Weighted Anderson clusters for the spin-(3/2, ½) Heisenberg cross-coupled ladder

Each cell n ∈ ℤ has spins aₙ and bₙ of lengths 3/2 and ½ (ħ = 1), and

H = Σₙ [aₙ·aₙ₊₁ + bₙ·bₙ₊₁ − 0.5 aₙ·bₙ + aₙ·bₙ₊₁ + bₙ·aₙ₊₁].

Bound the ground-state energy per cell, e, by sharing each coupling among its copies in a finite cluster, equally and then optimally.

Gaps and percentage ranges come from the printed, rounded bounds, and the ranges are rounded outwards (lower ends down, upper ends up).

If the translates of K add up to H, then e is at least K's lowest level. All bounds are verified and rounded outwards. On the consecutive sites b₁, a₂, b₂, a₃, b₃, a₄ (written b₁…a₄), equal shares give

K = (1/2) (a₂·a₃ + a₃·a₄ + b₁·b₂ + b₂·b₃) − (1/4) (a₂·b₂ + a₃·b₃) + a₂·b₃ + (1/3) (b₁·a₂ + b₂·a₃ + b₃·a₄).

The lowest sectors of K begin at −4.634 for total spin 0 (8 multiplets), −5.615 for 1 (21), −4.923 for 2 (25) and −3.635 for 3 (20). So e ≥ −5.615.

The lowest multiplet has ⟨a₂·a₃⟩ = −2.82 and ⟨a₃·a₄⟩ = −3.00; ⟨b₁·b₂⟩ = −0.43 and ⟨b₂·b₃⟩ = −0.29; ⟨a₂·b₂⟩ = 0.733 and ⟨a₃·b₃⟩ = 0.727; ⟨b₁·a₂⟩ = −0.99, ⟨b₂·a₃⟩ = −0.86 and ⟨b₃·a₄⟩ = −0.80. To first order, moving part of a positive coupling to a copy with a higher mean, or of a negative coupling to a copy with a lower mean, raises the level, though the joint optimum need not follow this for every copy. Optimizing and rounding gives

K = 0.6 a₂·a₃ + 0.4 a₃·a₄ + 0.1 b₁·b₂ + 0.9 b₂·b₃ − 1.7 a₂·b₂ + 1.2 a₃·b₃ + a₂·b₃ + 0.2 b₂·a₃ + 0.8 b₃·a₄.

The lowest sectors of K begin at −4.460 for total spin 0, −5.540 for 1, −5.486 for 2 and −4.866 for 3. So e ≥ −5.540.

Matrix-product states of bond dimension χ give e ≤ −4.800 (χ = 2), −5.031 (χ = 4), −5.120 (χ = 8), −5.131 (χ = 16), −5.134 (χ = 32) and −5.135 (χ = 48). For 8 of the 11 clusters tried, picked by their results, the table has the lower bound with equal shares, that level's total spin, and the bound with optimized shares. A gap is the distance to −5.135 as a fraction of |e| ≈ 5.135.

cluster | spins | states | equal shares | total spin | gap | optimized | gap | time
a₁…b₂ | 4 | 64 | −6.375 | 0 | 24% | −6.375 | 24% | 0.01 s
a₁…a₃ | 5 | 256 | −5.549 | 3/2 | 8.1% | −5.536 | 7.8% | 0.03 s
a₁…b₃ | 6 | 512 | −5.375 | 2 | 4.7% | −5.375 | 4.7% | 0.01 s
b₁…b₄ | 7 | 1024 | −5.423 | 3/2 | 5.6% | −5.37501 | 4.7% | 0.1 s
a₁…a₄ | 7 | 2048 | −5.464 | ½ | 6.4% | −5.37501 | 4.7% | 0.3 s
a₁…b₄ | 8 | 4096 | −5.449 | 0 | 6.1% | −5.37501 | 4.7% | 0.7 s
b₁…b₅ | 9 | 8192 | −5.420 | ½ | 5.6% | −5.342 | 4.0% | 0.9 s
a₁…a₅ | 9 | 16384 | −5.328 | 3/2 | 3.8% | −5.277 | 2.8% | 5 s

So −5.277 ≤ e ≤ −5.135. The lower bound comes from the row a₁…a₅, whose shares are listed below. On a₁…a₄ optimizing gains 0.08899. With the rest kept equal, reweighting aₙ·aₙ₊₁, bₙ·bₙ₊₁, aₙ·bₙ₊₁ and bₙ·aₙ₊₁ alone recovers over 99.9% of the unrounded gain; aₙ·bₙ alone, 2% (separate gains need not add up).

On a₁…a₅, the rounded shares below, listed from left to right, prove e ≥ −5.277. At the optimum, some state of the lowest level gives all copies of a term one mean. The means are uncertified.

term | copies' means at equal shares | new shares | common mean at the optimum | trial state
aₙ·aₙ₊₁ | −2.88, −2.59, −2.69, −3.02 | 0.2, 0.37, 0.31, 0.12 | −2.756 | −2.678
bₙ·bₙ₊₁ | −0.33, −0.29, −0.30 | 0.19, 0.46, 0.35 | −0.307 | −0.298
aₙ·bₙ | 0.75, 0.75, 0.75, 0.75 | 0.05, 0.63, −1.31, 0.13 | 0.750 | 0.750
aₙ·bₙ₊₁ | −0.99, −0.91, −0.94 | 0.2, 0.47, 0.33 | −0.935 | −0.893
bₙ·aₙ₊₁ | −0.96, −0.82, −0.86, −0.95 | 0.19, 0.36, 0.32, 0.13 | −0.903 | −0.893

The classical energy is −4.375, so fluctuations deepen it by 17.3 to 20.7%. Linear spin-wave theory gives −5.1018, above [−5.277, −5.135].

With coupling J on aₙ·aₙ₊₁, bₙ·bₙ₊₁, aₙ·bₙ₊₁ and bₙ·aₙ₊₁, the cluster b₁…a₄ has these rounded best shares. The upper bounds use χ ≤ 16.

J | equal-share bound | shares of aₙ·aₙ₊₁ | bₙ·bₙ₊₁ | aₙ·bₙ | bₙ·aₙ₊₁ | e ≥ | e ≤
0.25 | −1.680 | 0.15, 0.1 | 0.05, 0.2 | −0.9, 0.4 | 0, 0.05, 0.2 | −1.665 | −1.564
0.5 | −2.991 | 0.3, 0.2 | 0.1, 0.4 | −1.2, 0.7 | 0, 0.1, 0.4 | −2.957 | −2.753
1.5 | −8.241 | 0.85, 0.65 | 0.2, 1.3 | −2.1, 1.6 | −0.05, 0.35, 1.2 | −8.119 | −7.509
2 | −10.866 | 1.1, 0.9 | 0.25, 1.75 | −2.55, 2.05 | −0.1, 0.55, 1.55 | −10.712 | −9.887